Sturmian bounds for HeH₅⁶⁺ as a piece of the body-centred cubic lattice

Nuclei 1–6, of charges 1, 1, 1, 1, 1, 2, are fixed at (0,1,0), (0,1,2), (1,0,1), (1,2,1), (2,1,0) and (3,2,1), in units of 1.2/√3. An electron in ℝ³, at distances r₁, …, r₆ from them, has H = −½Δ − 1/r₁ − … − 1/r₅ − 2/r₆ in atomic units. We enclose its ground energy E.

Bounds are rounded outwards (lower ones down, upper ones up), and the ratios Mv/v up for E's lower bound and down for its upper one. Gaps and percentages of −E come from the printed bounds.

The point group is C₁, and no two sites are equivalent. The table gives the distances Rᵢⱼ, the potential of the other charges Zⱼ, and ⟨H⟩ (rounded up) in each nucleus's own 1s orbital. Distances, overlaps and matrices are shown rounded, but used unrounded.
site | to 1 | to 2 | to 3 | to 4 | to 5 | to 6 | Σ Zⱼ/Rᵢⱼ | 1s energy
1 | 0 | 1.39 | 1.2 | 1.2 | 1.39 | 2.30 | 3.98 | −3.90
2 | 1.39 | 0 | 1.2 | 1.2 | 1.96 | 2.30 | 3.77 | −3.76
3 | 1.2 | 1.2 | 0 | 1.39 | 1.2 | 1.96 | 4.24 | −4.07
4 | 1.2 | 1.2 | 1.39 | 0 | 1.2 | 1.39 | 4.67 | −4.34
5 | 1.39 | 1.96 | 1.2 | 1.2 | 0 | 1.2 | 4.57 | −4.26
6 | 2.30 | 2.30 | 1.96 | 1.39 | 1.2 | 0 | 2.94 | −4.90
Site 6 gives E ≤ −4.90, and merging all 7 units of charge gives E ≥ −24.5.

In the inner product of −½Δ + k²/2, k/rᵢ = Σₙ Pᵢₙ/n, where Pᵢₙ projects on the n² Sturmians of shell n about site i (hydrogen orbitals, all with exponent k). So H ≥ −k²/2 exactly when K = Σ ZᵢPᵢₙ/n is at most k (Birman–Schwinger). Past shell N, replacing 1/n by 1/(N+1) raises K and gives a lower bound on E, while replacing it by 0 gives an upper bound. As Σₙ Pᵢₙ = 1, either leaves a finite matrix.

For N = 1, K ≤ 3.5 + ½Σ ZᵢPᵢ₁, and that sum's nonzero eigenvalues are those of Mᵢⱼ = S(Rᵢⱼ)Zⱼ, with the overlap S(R) = (1+kR)e^(−kR). For a positive v, the top one lies between the least and greatest (Mv)ᵢ/vᵢ (Collatz–Wielandt). At k = 4.6, S(1.2) = 0.026, S(1.39) = 0.013, S(1.96) = 0.0012 and the rest are under 0.0005. Here are M and a v:
M | 1 | 2 | 3 | 4 | 5 | 6 | v | Mv/v
1 | 1 | 0.013 | 0.026 | 0.026 | 0.013 | 0.001 | 1 | 1.078
2 | 0.013 | 1 | 0.026 | 0.026 | 0.001 | 0.001 | 1 | 1.067
3 | 0.026 | 0.026 | 1 | 0.013 | 0.026 | 0.002 | 1 | 1.094
4 | 0.026 | 0.026 | 0.013 | 1 | 0.026 | 0.025 | 1 | 1.117
5 | 0.013 | 0.001 | 0.026 | 0.026 | 1 | 0.052 | 1 | 1.119
6 | <0.001 | <0.001 | 0.001 | 0.013 | 0.026 | 2 | 1 | 2.041
So K ≤ 3.5 + 2.041/2 ≤ 4.6, and E ≥ −10.58.
For the upper bound, K ≥ Σ ZᵢPᵢ₁. At k = 2.25, S(1.2) = 0.249, S(1.39) = 0.182, S(1.96) = 0.066 and S(2.30) = 0.035. Here are M and a v:
M | 1 | 2 | 3 | 4 | 5 | 6 | v | Mv/v
1 | 1 | 0.182 | 0.249 | 0.249 | 0.182 | 0.070 | 3 | 2.298
2 | 0.182 | 1 | 0.249 | 0.249 | 0.066 | 0.070 | 2 | 2.748
3 | 0.249 | 0.249 | 1 | 0.182 | 0.249 | 0.132 | 3 | 2.527
4 | 0.249 | 0.249 | 0.182 | 1 | 0.249 | 0.364 | 5 | 2.262
5 | 0.182 | 0.066 | 0.249 | 0.249 | 1 | 0.497 | 5 | 2.428
6 | 0.035 | 0.035 | 0.066 | 0.182 | 0.249 | 2 | 9 | 2.280
So K reaches 2.262 ≥ 2.25, and E ≤ −2.53125.

More shells, with k tuned, give these bounds in interval arithmetic.
N | functions | tail 7/(N+1) | lower | upper | gap/(−E) | time
1 | 6 | 7/2 | −10.2 | −2.6 | 139% | 30 ms
2 | 30 | 7/3 | −6.84 | −3.91 | 53% | 20 ms
3 | 84 | 7/4 | −5.83 | −4.91 | 17% | 30 ms
4 | 180 | 7/5 | −5.61 | −5.32 | 5.3% | 50 ms
6 | 546 | 1 | −5.525 | −5.451 | 1.4% | 0.2 s
8 | 1224 | 7/9 | −5.509 | −5.473 | 0.66% | 1.6 s
9 | 1710 | 7/10 | −5.505 | −5.479 | 0.47% | 2.7 s
From N = 6 to 9 the gap falls like N^−2.6. The upper bound passes site 6's −4.90 by N = 3. An uncertified Ritz calculation in 303 Gaussians gives −5.495.

A cut only misprices the weight beyond it. Here, uncertified, are the N = 9 trial state's weights ⟨Pᵢₙ⟩ in percent, the Gaussians' ⟨1/rᵢ⟩ = −∂E/∂Zᵢ, and the same derivative of the N = 2 lower bound.
site | n=1 | 2 | 3 | 4 | 5 | n>5 | ⟨1/rᵢ⟩ | at N=2
1 | 7.3 | 22.4 | 32.4 | 20.5 | 8.0 | 9.4 | 0.765 | 1.17
2 | 4.6 | 16.8 | 30.8 | 25.8 | 11.5 | 10.5 | 0.687 | 1.17
3 | 11.3 | 27.9 | 32.8 | 16.8 | 5.2 | 6.0 | 0.867 | 1.18
4 | 24.1 | 39.0 | 26.1 | 6.3 | 1.6 | 2.9 | 1.13 | 1.22
5 | 23.5 | 40.5 | 26.7 | 5.5 | 1.5 | 2.3 | 1.13 | 1.28
6 | 29.2 | 25.1 | 24.9 | 15.1 | 4.1 | 1.6 | 1.19 | 3.45
So ⟨−½Δ⟩ ≈ −5.495 + 0.765 + 0.687 + 0.867 + 1.13 + 1.13 + 2×1.19 ≈ 1.5. Cutting only some sites from 6 shells to 2 drops the lower bound from −5.525 to −5.703 for {2} (3.2% of −E), −5.682 for {1} (2.9%), −5.642 for {3} (2.1%), −5.642 for {6} (2.1%), −5.578 for {4} (0.97%) and −5.568 for {5} (0.78%).

Changing the charge of {4}, at N = 6:
charge | E
0.25 | [−4.777, −4.678]
0.5 | [−5.010, −4.920]
0.75 | [−5.258, −5.176]
1 | [−5.525, −5.451]
1.25 | [−5.818, −5.750]
1.5 | [−6.146, −6.080]
E is concave in it, with slope −⟨1/r₄⟩. So the chords from 1 to 0.25 and 1.5 prove 0.89 ≤ ⟨1/r₄⟩ ≤ 1.39.